Bound states of a waveguide junction with three leads

· · · · A ·
← B C D E F
· G H I · ↓
· J K · · ·
← L · · · ·

The lettered columns are 3, 2, 3, 3 and 2 wide, and the rows, from the top, 3, 3, 2, 2 and 2 high. Each arrow continues its row or column to infinity. With hard walls, bound the eigenvalues λₙ of −∇² below the continuum.

Bounds are rounded outwards (lower ones down, upper ones up). Gaps and binding energies come from the printed numbers.

The leads are 2 and 3 wide, so the continuum's edge is π²/9 = 1.096623. Hersch's method gives each shared border its own number p, and adds p∫ψ² over that border to the energy on one side and −p∫ψ² on the other, which changes nothing in total. Each piece then separates into intervals with these Robin coefficients at their ends (∞ at walls), and λ₁ is at least the lowest piece's level. The table gives each interval's two coefficients and its ground state, with rounded constants and coordinates measured within the piece, and adds up the exact levels, each rounded down.

piece | x ends: ground state | y ends: ground state | level ≥
A | (∞, ∞): sin(πx/3) | (−0.85, ∞): sinh(0.839(3−y)) | 1.096 − 0.704 = 0.392
B | (0.85, −0.09): sin(0.313x + 0.35) | (0.01, ∞): sin(0.530(3−y)) | 0.097 + 0.280 = 0.377
C | (0.09, 0.19): cos(0.363x − 0.24) | (−0.04, ∞): sin(0.497(3−y)) | 0.131 + 0.246 = 0.377
D | (−0.19, 0.51): sin(0.0860(3−x) + 0.17) | (0.16, ∞): sin(0.609(3−y)) | 0.007 + 0.371 = 0.378
E | (−0.51, 0.72): sinh(0.501(3−x) + 0.86) | (∞, 0.85): sin(0.796y) | −0.252 + 0.634 = 0.382
F | (−0.72, ∞): sinh(0.600(2−x)) | (1.44, ∞): sin(0.867(3−y)) | −0.361 + 0.751 = 0.390
G | (∞, −0.01): sin(0.517x) | (0.28, −0.01): cos(0.334y − 0.70) | 0.267 + 0.111 = 0.378
H | (0.01, 0.39): cos(0.399x − 0.025) | (0.55, 0.04): cos(0.473y − 0.86) | 0.159 + 0.223 = 0.382
I | (−0.39, ∞): sinh(0.242(3−x)) | (∞, −0.16): sin(0.668y) | −0.059 + 0.445 = 0.386
J | (∞, 0.15): sin(0.605x) | (0.72, −0.28): sin(0.119y + 0.16) | 0.365 + 0.014 = 0.379
K | (−0.15, ∞): sin(0.676(2−x)) | (∞, −0.55): sinh(0.277y) | 0.457 − 0.077 = 0.380
L | (1.44, ∞): sin(0.867(3−x)) | (∞, −0.72): sinh(0.600y) | 0.751 − 0.361 = 0.390

The leads at F and L, with p = −1.44, have π²/4 − 1.44² ≥ 0.393 and the lead at B, with p = −0.85, has π²/9 − 0.85² ≥ 0.374. So λ₁ ≥ 0.374.

Cutting off a lead 1.5 widths down with a Robin wall of coefficient κ leaves a tail that costs at least its threshold minus κ². So λₙ is at least the smaller of that and the cut region's n-th level, which finite elements bound by Lehmann–Goerisch. The same functions, with tails that decay at the rate κ, give upper bounds. Binding is the edge minus the upper bound.

n | widest lead's κ | lower | upper | binding/edge | gap/binding
1 | 0.8284 | 0.410105 | 0.410108 | 62.6% | 0.00044%
2 | 0.5873 | 0.751593 | 0.751607 | 31.5% | 0.0041%
3 | 0.3994 | 0.936996 | 0.937011 | 14.6% | 0.0094%
4 | 0.3231 | 0.992127 | 0.992145 | 9.53% | 0.017%

Neumann cuts at the arrows' tails (Robin ones in narrower leads) leave level 5 at or above 1.318, so exactly four levels lie below the edge. The maps give the trial probabilities in percent (uncertified), with the sign of ψ, or ± where both signs matter.

n = 1, with 1% in the leads:
 ·  ·  · <1  ·
17 20 10 <1 <1
19 19  5  ·  ·
 6  3  ·  ·  ·
<1  ·  ·  ·  ·

n = 2, with 1% in the leads:
  ·   ·   ·  +2   ·
 −5  +5 +36 +15  +1
−12  ±2  +9   ·   ·
 −9  −2   ·   ·   ·
 −1   ·   ·   ·   ·

n = 3, with 1% in the leads:
  ·   ·   · +10   ·
 −2  −7  ±5 +43  +6
 +6  ±2  −1   ·   ·
+13  +2   ·   ·   ·
 +2   ·   ·   ·   ·

n = 4, with 14% in the leads:
  ·   ·   ·  +2   ·
+37  ±3  −3  +9  +2
 ±4  −5  −3   ·   ·
−12  −4   ·   ·   ·
 −2   ·   ·   ·   ·